⁶¹Zn in the f7/2–p3/2 shell model with pairing and quadrupole forces

⁶¹Zn is modelled as ten protons and eleven neutrons outside an inert ⁴⁰Ca core, in the finite basis of the orbits 0f7/2 and 1p3/2 at ε = 0 and 2.1 MeV. They interact only through isovector pairing of time-reversed states, with G = 0.4 MeV (so that a J = 0 pair in one orbit gains (j + ½)G), and the force −0.12 MeV·(r₁r₂/b²)² P₂(cos θ₁₂) between distinct nucleons, for oscillator orbitals of length b. Bound the ground-state energy E, the lowest of 90 levels.

After allowing for any numerical error, bounds are rounded outwards (lower ones down, upper ones up). Gaps come from the printed numbers.

Diagonal elements of the interaction V, in MeV:
f7/2–f7/2, J = 0…7: −2.18, −0.47, −0.27, −0.03, 0.19, 0.30, 0.19, −0.27
f7/2–p3/2, J = 2…5: −0.33, 0.05, 0.49, −0.59 (T = 0) and −0.36, 0.18, 0.12, 0.27 (T = 1)
p3/2–p3/2, J = 0…3: −1.29, −0.10, 0.29, −0.10
Between J = 0 pairs in f7/2, p3/2, V ≈ [−2.18, −1.74; −1.74, −1.29].

Average over all determinants of protons (f7/2)⁸ (p3/2)², neutrons (f7/2)⁸ (p3/2)³. Pair counts times means of the unrounded V, isospin 0 then 1, are 36·(−0.0643) + 84·0.0255 for f7/2–f7/2, 20·(−0.1080) + 60·0.1080 for f7/2–p3/2 and 3.75·(−0.0972) + 6.25·0.0287 for p3/2–p3/2. With Σε = 10.5, this centroid gives E ≤ 14.47.

H is the sum over 210 pairs of V + (ε₁ + ε₂)/20, whose lowest eigenvalues, with their (J, T), are at least −3.455 (0, 1), −0.789 (1, 0), −0.729 (5, 0) and −0.708 (2, 1). So E ≥ 210·(−3.455) ≥ −725.55. By Sasaki's bound one pair state holds at most (21 − 1)/2 = 10 pairs, so filling the multiplets gives E ≥ 30·(−3.455) + 30·(−0.789) + 110·(−0.729) + 40·(−0.708) ≥ −235.83.

Minimizing ⟨H⟩ over two-body density matrices that obey necessary conditions gives a lower bound. Coupled to good angular momentum, the matrix has 30 entries, with ⟨T²⟩ ≥ 3/4. D, Q and G require ⟨O†O⟩ ≥ 0 for O = aa, a†a† and a†a, and T1 and T2 require ⟨O†O + OO†⟩ ≥ 0 for a†a†a† and a†a†a, in blocks labelled by the rank and isospin of O. Where a row's optimum clearly violates a block not yet imposed, one is named.
conditions | blocks, largest size | E ≥ | gap | violated eigenvalue | time
D | 12, 3 | −725.50 | 28470% | G(1, 0): −17 | 20 ms
DQ | 24, 3 | 7.27 | 178% | G(1, 0): −0.26 | 30 ms
DG | 28, 4 | 6.02 | 226% | Q(4, 1): −0.11 | 50 ms
DQG | 40, 4 | 10.70 | 46% | T2(1/2, 1/2): −0.011 | 60 ms
+T1 | 58, 12 | 10.70 | 46% | T2(1/2, 1/2): −0.011 | 0.1 s
+T2 | 79, 34 | 10.88 | 39% | – | 0.4 s
From above, Hartree–Fock (0.1 s) gives 13.48 and diagonalization (90 states, 70 ms) gives 11.88. So 10.88 ≤ E ≤ 11.88 MeV, with the lower bound from the +T2 row, whose own certificate isn't printed. Gaps to that upper bound are shares of 2.59 MeV, the trial state's gain below the centroid.

In the trial state, the DQG certificate's squares make up its gap of 1.18 MeV (G 80%, Q 20%). Of its 16 G blocks, these matter most. Listed, from unrounded values, are the lowest eigenvalue at the DQ optimum, the MeV lost if the block is dropped, its squares' value in the trial state, and the main transitions in its leading square.
block | eigenvalue | loss | value | transitions
(3, 0) | −0.26 | 0.43 | 0.48 | 58% p3/2→f7/2, 35% p3/2→p3/2, 7% f7/2→p3/2
(1, 0) | −0.26 | 0.18 | 0.20 | 100% f7/2→f7/2
(5, 0) | −0.10 | 0.057 | 0.14 | 79% p3/2→f7/2, 12% f7/2→f7/2, 9% f7/2→p3/2
(2, 0) | −0.10 | 0.010 | 0.05 | 87% p3/2→f7/2, 13% f7/2→p3/2

The orbits' occupations (uncertified), and the number of pairs in the fullest J = 0 isotriplet, with I the total spin:
optimum | f7/2 | p3/2 | pairs | ⟨I²⟩
DQ | 15.11 | 5.89 | 4.91 | −21.9
DQG | 15.46 | 5.54 | 3.46 | 0.0
+T1 | 15.46 | 5.54 | 3.46 | 0.0
+T2 | 15.53 | 5.47 | 3.38 | 0.3
Hartree–Fock | 15.90 | 5.10 | 2.96 | 7.7
diagonalization | 15.68 | 5.32 | 3.13 | 3.8
The +T2 optimum is still no state, as an odd number of nucleons has ⟨I²⟩ ≥ 3/4.

The lowest level of each of these spins, with the same H, has these two lower bounds and upper bound:
I | DQG | +T2 | E ≤
1/2 | 10.71 | 10.89 | 14.41
3/2 | 10.79 | 11.08 | 11.88
5/2 | 11.00 | 11.44 | 14.61
7/2 | 11.62 | 12.05 | 13.97
9/2 | 12.54 | 12.92 | 16.53
11/2 | 13.67 | 14.04 | 16.21
13/2 | 15.01 | 15.38 | 16.85
These figures can't order I = 1/2 or 5/2 against I = 3/2. Above the I = 3/2 level, I = 7/2 lies at 0.17 to 2.89, I = 11/2 lies at 2.16 to 5.13 and I = 9/2 lies at 1.04 to 5.45 MeV, and I = 13/2 lies above it too.